⁶²Ga in the p3/2–f5/2–p1/2 shell model with pairing and quadrupole forces, spin 0

⁶²Ga is modelled as three protons and three neutrons outside an inert ⁵⁶Ni core, in the finite basis of the orbits 1p3/2, 0f5/2 and 1p1/2 at ε = 0, 0.8 and 1.1 MeV. They interact only through isovector pairing of time-reversed states, with G = 0.3 MeV (so that a J = 0 pair in one orbit gains (j + ½)G), and the force −0.1 MeV·(r₁r₂/b²)² P₂(cos θ₁₂) between distinct nucleons, for oscillator orbitals of length b. Bound E, the lowest of the 287 levels with spin I = 0.

Bounds are rounded outwards (lower ones down, upper ones up). Gaps come from the printed numbers, and each set of other percentages is rounded to sum to 100%, counting any unlisted rest.

Diagonal elements of the interaction V, in MeV:
p3/2–p3/2, J = 0…3: −1.00, −0.08, 0.24, −0.08
p3/2–f5/2, J = 1…4: −0.35, 0.10, 0.20, −0.15 (T = 0) and −0.30, −0.01, 0.31, −0.08 (T = 1)
p3/2–p1/2, J = 1, 2: −0.41, −0.08 (T = 0) and 0.41, 0.08 (T = 1)
f5/2–f5/2, J = 0…5: −1.36, −0.30, −0.05, 0.19, 0.23, −0.17
f5/2–p1/2, J = 2, 3: 0.06, −0.28 (T = 0) and −0.06, 0.28 (T = 1)
p1/2–p1/2, J = 0, 1: −0.30, 0
Between J = 0 pairs in p3/2, f5/2, p1/2, V ≈ [−1.00, −0.83, −1.00; −0.83, −1.36, −1.00; −1.00, −1.00, −0.30].

Average over all determinants of protons (p3/2)³, neutrons (p3/2)³. Pair counts times means of the unrounded V, isospin 0 then 1, are 5.625·(−0.081) + 9.375·0.035 for p3/2–p3/2. With Σε = 0, this centroid, taken without regard to spin, is −0.13.

H is the sum over 15 pairs of V + (ε₁ + ε₂)/5, whose lowest eigenvalues, with their (J, T), are at least −2.591 (0, 1), −0.799 (1, 0), −0.674 (1, 0) and −0.525 (2, 0). So E ≥ 15·(−2.591) ≥ −38.87. By Yang's bound one pair state holds at most 6·20/(2·24) = 5/2 pairs, so filling the multiplets gives E ≥ (15/2)·(−2.591) + (15/2)·(−0.799) ≥ −25.43.

Minimizing ⟨H⟩ over two-body density matrices that obey necessary conditions gives a lower bound. Coupled to good angular momentum, the matrix has 63 entries, with ⟨I²⟩ = 0. D, Q and G require ⟨O†O⟩ ≥ 0 for O = aa, a†a† and a†a, and T1 and T2 require ⟨O†O + OO†⟩ ≥ 0 for a†a†a† and a†a†a, in blocks labelled by the rank and isospin of O. Where a row's optimum clearly violates a block not yet imposed, one is named.
conditions | blocks, largest size | E ≥ | gap | violated eigenvalue | time
D | 10, 5 | −26.09 | 343% | G(1, 0): −1.4 | 30 ms
DQ | 20, 5 | −26.09 | 343% | G(1, 0): −1.4 | 50 ms
DG | 22, 8 | −9.38 | 58% | T2(3/2, 1/2): −0.086 | 90 ms
DQG | 32, 8 | −9.38 | 58% | T2(3/2, 1/2): −0.086 | 0.1 s
+T1 | 45, 22 | −9.38 | 58% | T2(3/2, 1/2): −0.086 | 0.2 s
+T2 | 60, 66 | −7.33 | 23% | – | 1 s
From above, diagonalization (6,116 states, 0.3 s) gives −5.99. So −7.33 ≤ E ≤ −5.99 MeV, with the lower bound from the +T2 row, whose own certificate isn't printed. Gaps to that upper bound are shares of 5.86 MeV, the trial state's gain below the centroid.

In the trial state, the DQG certificate's squares make up its gap of 3.39 MeV (G 72%, D 28%). Of its 12 G blocks, these matter most. Listed, from unrounded values, are the lowest eigenvalue at the DQ optimum, the MeV lost if the block is dropped, its squares' value in the trial state, and the main transitions in its leading square (where that is well determined).
block | eigenvalue | loss | value | transitions
(0, 1) | −0.34 | 2.5 | 0.68 | 37% p3/2→p3/2, 34% p1/2→p1/2, 29% f5/2→f5/2
(1, 0) | −1.39 | 1.7 | 0.25 | –
(1, 1) | −0.42 | 0.52 | 0.69 | 41% f5/2→p3/2, 24% p1/2→p1/2, 19% f5/2→f5/2
(3, 0) | −0.96 | 0.50 | 0.32 | 56% f5/2→p1/2, 39% p1/2→f5/2
(2, 0) | −1.15 | 0.34 | 0.32 | 48% f5/2→p1/2, 34% p1/2→f5/2, 8% f5/2→p3/2
(5, 0) | −0.19 | 0.12 | 0.08 | 100% f5/2→f5/2
(4, 0) | −0.47 | 0.083 | 0.08 | 67% f5/2→p3/2, 33% p3/2→f5/2

The orbits' occupations (uncertified), and the number of pairs in the fullest J = 0 isotriplet:
optimum | p3/2 | f5/2 | p1/2 | pairs
DQ | 1.93 | 2.68 | 1.39 | 10.77
DQG | 2.68 | 2.27 | 1.05 | 2.99
+T1 | 2.68 | 2.27 | 1.05 | 2.99
+T2 | 2.71 | 2.48 | 0.81 | 2.41
diagonalization | 2.98 | 2.21 | 0.82 | 2.27

The lowest level of each of these spins, with the same H, has these two lower bounds and upper bound:
I | DQG | +T2 | E ≤
0 | −9.38 | −7.33 | −5.99
1 | −9.30 | −7.47 | −4.27
2 | −9.12 | −7.23 | −4.76
3 | −8.84 | −6.85 | −3.97
4 | −8.42 | −6.30 | −3.59
5 | −7.80 | −5.60 | −3.82
6 | −7.01 | −4.71 | −2.23
These figures can't order I = 1, 2, 3 or 4 against I = 0. Above the I = 0 level, I = 5 lies at 0.39 to 3.51 and I = 6 lies at 1.28 to 5.10 MeV.